Where Temple's bound loses for ¹Σ⁺, ³Σ⁺ and ³Π in He₂H³⁺ (line with spacings R and 2R, R = 1.25 bohr)

Two electrons move in the continuum around fixed nuclei: H, He(1) and He(2) lie on a line in that order, with spacings R and 2R, where R = 1.25. In atomic units Ĥ = h₁ + h₂ + 1/r₁₂, with h = −∇²/2 − 1/r_H − 2/r_He(1) − 2/r_He(2). Energies omit the nuclear repulsion, 2/1.25 + 4/2.5 + 2/3.75 ≈ 3.733. The point group is C∞v, of whose rotations about the z axis only multiples of 45° are used to sort the states. In each of the sectors ¹Σ⁺ (totally symmetric), ³Σ⁺ and ³Π (transforming like x), the levels are E₀ ≤ E₁ ≤ …, with each multiplet counted once. How is a trial function's residual spread over kinetic energy, and what does weighting it gain?

Bounds are rounded outwards (lower ones and ρ down, upper ones up), and gaps and percentages come from the printed numbers. Gaps, w and w·m are rounded up, and shares of ‖r‖² down.

Certified lower bounds on the levels of h include −3.616 (1σ), −3.072 (2σ), −1.997 (3σ), −1.704 (1π), −1.545 (4σ) and −1.310 (2π). Their sums bound the levels of Ĥ, as the repulsion is positive. Bazley's projection, 1/r₁₂ ≥ (Q r₁₂ Q)⁻¹ with Q spanned by the pairs of 34 orbitals, restores part of it:

sector | some low configurations without repulsion | Bazley's E₀ ≥ | Bazley's E₁ ≥
¹Σ⁺ | (1σ)² −7.232, 1σ 2σ −6.688, (2σ)² −6.144 | −6.354 | −6.085
³Σ⁺ | 1σ 2σ −6.688, 1σ 3σ −5.613, 1σ 4σ −5.161 | −6.293 | −5.039
³Π | 1σ 1π −5.320, 1σ 2π −4.926, 2σ 1π −4.776 | −4.828 | −4.535

For a normalized ψ of K symmetrized correlated Gaussians, λ = ⟨Ĥ⟩ is an upper bound and r = (Ĥ − λ)ψ is the residual. If λ < ρ ≤ E₁, then (Ĥ − E₀)(Ĥ − ρ) ≥ 0, which gives Temple's E₀ ≥ λ − ‖r‖²/(ρ − λ). Even with half its kinetic energy, h is certified to stay above −6.3. So with T the electrons' kinetic energy and any s > 0, Ĥ + c ≥ (T + s)/2 for c = 12.6 + s/2. Dividing the product by Ĥ + c discounts the residual's short wavelengths, and gives the weighted bound E₀ ≥ λ − μ(ρ + c)/(ρ − λ) for a certified μ ≥ 2⟨r|(T + s)⁻¹|r⟩. Both norms are rounded up far enough to cover the rounding of λ.

Both norms come from m(t) = ⟨r|exp(−tT)|r⟩, in which kinetic energies above about 1/t are damped: ‖r‖² = m(0), and μ must be at least 2∫exp(−st)m(t)dt over t > 0. That integrand is convex, so trapezoids overestimate it, and any μ ≥ Σ w·m will do. The weight w is exp(−st) times the lengths of the intervals beside t, with 2/s for the unbounded one. Each sector's first table has m for several bases, and that sum for the largest, all rounded up. Its second compares some smaller bases' gaps with their error, estimated by the height δ of their λ above the best one.

¹Σ⁺ has ρ = −6.085, s = 2 and c = 13.6:

t | m, K = 16 | m, K = 64 | m, K = 256 | w | w·m
0 | 3.55 | 0.889 | 0.122 | 5.00×10⁻⁶ | 6.10×10⁻⁷
5×10⁻⁶ | not computed | not computed | 0.00986 | 2.00×10⁻⁵ | 1.98×10⁻⁷
2×10⁻⁵ | not computed | not computed | 0.00371 | 9.50×10⁻⁵ | 3.53×10⁻⁷
0.0001 | not computed | 0.126 | 0.00105 | 0.000480 | 5.04×10⁻⁷
0.0005 | 1.17 | 0.0387 | 0.000321 | 0.00190 | 6.10×10⁻⁷
0.002 | 0.472 | 0.0144 | 0.000114 | 0.00947 | 1.08×10⁻⁶
0.01 | 0.150 | 0.00386 | 2.98×10⁻⁵ | 0.0471 | 1.41×10⁻⁶
0.05 | 0.0376 | 0.000810 | 5.46×10⁻⁶ | 0.172 | 9.40×10⁻⁷
0.2 | 0.00655 | 0.000144 | 7.67×10⁻⁷ | 0.637 | 4.89×10⁻⁷
1 | 0.000598 | 9.83×10⁻⁶ | 4.85×10⁻⁸ | 0.244 | 1.19×10⁻⁸

The sum is at most 6.21×10⁻⁶. With μ = 6.22×10⁻⁶ and λ = −6.337863 the gap is 6.22×10⁻⁶·7.515/0.252863 ≤ 0.000185, against Temple's 0.122/0.252863 ≤ 0.483. So E₀ ∈ [−6.338048, −6.337863].

K | λ | δ | ‖r‖² | μ | Temple gap/δ | weighted gap/δ
4 | −6.206 | 0.132 | 8.05 | 0.202 | 504 | 95
8 | −6.288 | 0.0499 | 6.16 | 0.0944 | 608 | 70
16 | −6.325 | 0.0129 | 3.55 | 0.0264 | 1147 | 64

³Σ⁺ has ρ = −5.039, s = 2 and c = 13.6:

t | m, K = 16 | m, K = 64 | m, K = 256 | w | w·m
0 | 3.19 | 0.590 | 0.0869 | 1.00×10⁻⁶ | 8.69×10⁻⁸
1×10⁻⁶ | not computed | not computed | 0.00717 | 5.00×10⁻⁶ | 3.59×10⁻⁸
5×10⁻⁶ | not computed | not computed | 0.00209 | 1.90×10⁻⁵ | 3.98×10⁻⁸
2×10⁻⁵ | not computed | 0.116 | 0.000784 | 9.50×10⁻⁵ | 7.45×10⁻⁸
0.0001 | not computed | 0.0350 | 0.000239 | 0.000480 | 1.15×10⁻⁷
0.0005 | 0.744 | 0.0107 | 8.35×10⁻⁵ | 0.00190 | 1.59×10⁻⁷
0.002 | 0.213 | 0.00367 | 3.22×10⁻⁵ | 0.00947 | 3.05×10⁻⁷
0.01 | 0.0545 | 0.000971 | 8.55×10⁻⁶ | 0.0471 | 4.03×10⁻⁷
0.05 | 0.0117 | 0.000199 | 1.52×10⁻⁶ | 0.172 | 2.62×10⁻⁷
0.2 | 0.00240 | 2.92×10⁻⁵ | 2.03×10⁻⁷ | 0.637 | 1.30×10⁻⁷
1 | 0.000228 | 2.21×10⁻⁶ | 1.12×10⁻⁸ | 0.244 | 2.74×10⁻⁹

The sum is at most 1.62×10⁻⁶. With μ = 1.62×10⁻⁶ and λ = −6.2871034 the gap is 1.62×10⁻⁶·8.561/1.2481034 ≤ 0.0000112, against Temple's 0.0869/1.2481034 ≤ 0.0697. So E₀ ∈ [−6.2871146, −6.2871034].

K | λ | δ | ‖r‖² | μ | Temple gap/δ | weighted gap/δ
1 | −5.681 | 0.606 | 9.33 | 0.911 | 24 | 20
2 | −5.925 | 0.362 | 9.25 | 0.570 | 29 | 15
4 | −6.190 | 0.0971 | 7.93 | 0.185 | 71 | 14
8 | −6.263 | 0.0241 | 5.43 | 0.0504 | 184 | 15
16 | −6.2824 | 0.00470 | 3.19 | 0.0113 | 546 | 17

³Π has ρ = −4.535, s = 5 and c = 15.1 (its Gaussians also reach ³Φ, which Bazley's bound puts above −4.277):

t | m, K = 16 | m, K = 64 | m, K = 256 | w | w·m
0 | 1.71 | 0.514 | 0.0834 | 2.00×10⁻⁵ | 1.67×10⁻⁶
2×10⁻⁵ | not computed | not computed | 0.00507 | 0.000100 | 5.07×10⁻⁷
0.0001 | not computed | 0.0812 | 0.00207 | 0.000480 | 9.94×10⁻⁷
0.0005 | 0.503 | 0.0271 | 0.000871 | 0.00190 | 1.66×10⁻⁶
0.002 | 0.187 | 0.00944 | 0.000383 | 0.00941 | 3.61×10⁻⁶
0.01 | 0.0633 | 0.00283 | 0.000142 | 0.0457 | 6.49×10⁻⁶
0.05 | 0.0200 | 0.000767 | 3.92×10⁻⁵ | 0.148 | 5.81×10⁻⁶
0.2 | 0.00515 | 0.000160 | 8.05×10⁻⁶ | 0.203 | 1.64×10⁻⁶

The sum is at most 2.24×10⁻⁵. With μ = 2.24×10⁻⁵ and λ = −4.815861 the gap is 2.24×10⁻⁵·10.565/0.280861 ≤ 0.000843, against Temple's 0.0834/0.280861 ≤ 0.297. So E₀ ∈ [−4.816704, −4.815861].

K | λ | δ | ‖r‖² | μ | Temple gap/δ | weighted gap/δ
2 | −4.679 | 0.137 | 4.56 | 0.137 | 231 | 73
4 | −4.736 | 0.0799 | 3.26 | 0.0655 | 203 | 43
8 | −4.790 | 0.0259 | 2.33 | 0.0319 | 353 | 51

At most 2.72 m(t) of ‖r‖² can lie at kinetic energies T < 1/t, so the rest lies higher. That share is shown for the largest basis, using a lower bound on its ‖r‖². The table also gives the factors by which the error and the two norms fall as K grows, and the enclosure's width relative to the ionization energy (the ion's ground energy, from a separate trial function, less this level's upper bound: −3.613 + 6.337 = 2.724 for ¹Σ⁺, −3.613 + 6.287 = 2.674 for ³Σ⁺, −3.613 + 4.815 = 1.202 for ³Π).

sector | share of ‖r‖² | K | δ falls by | μ by | ‖r‖² by | width | seconds for the largest basis
¹Σ⁺ | 1 − 2.72·0.00986/0.121 ≥ 77% at T > 200000 | 4 → 16 | 10 | 7.7 | 2.3 | 0.0068% | 22
³Σ⁺ | 1 − 2.72·0.00717/0.0867 ≥ 77% at T > 1000000 | 4 → 16 | 21 | 16 | 2.5 | 0.00042% | 23
³Π | 1 − 2.72·0.00507/0.0832 ≥ 83% at T > 50000 | 2 → 8 | 5.3 | 4.3 | 2.0 | 0.070% | 32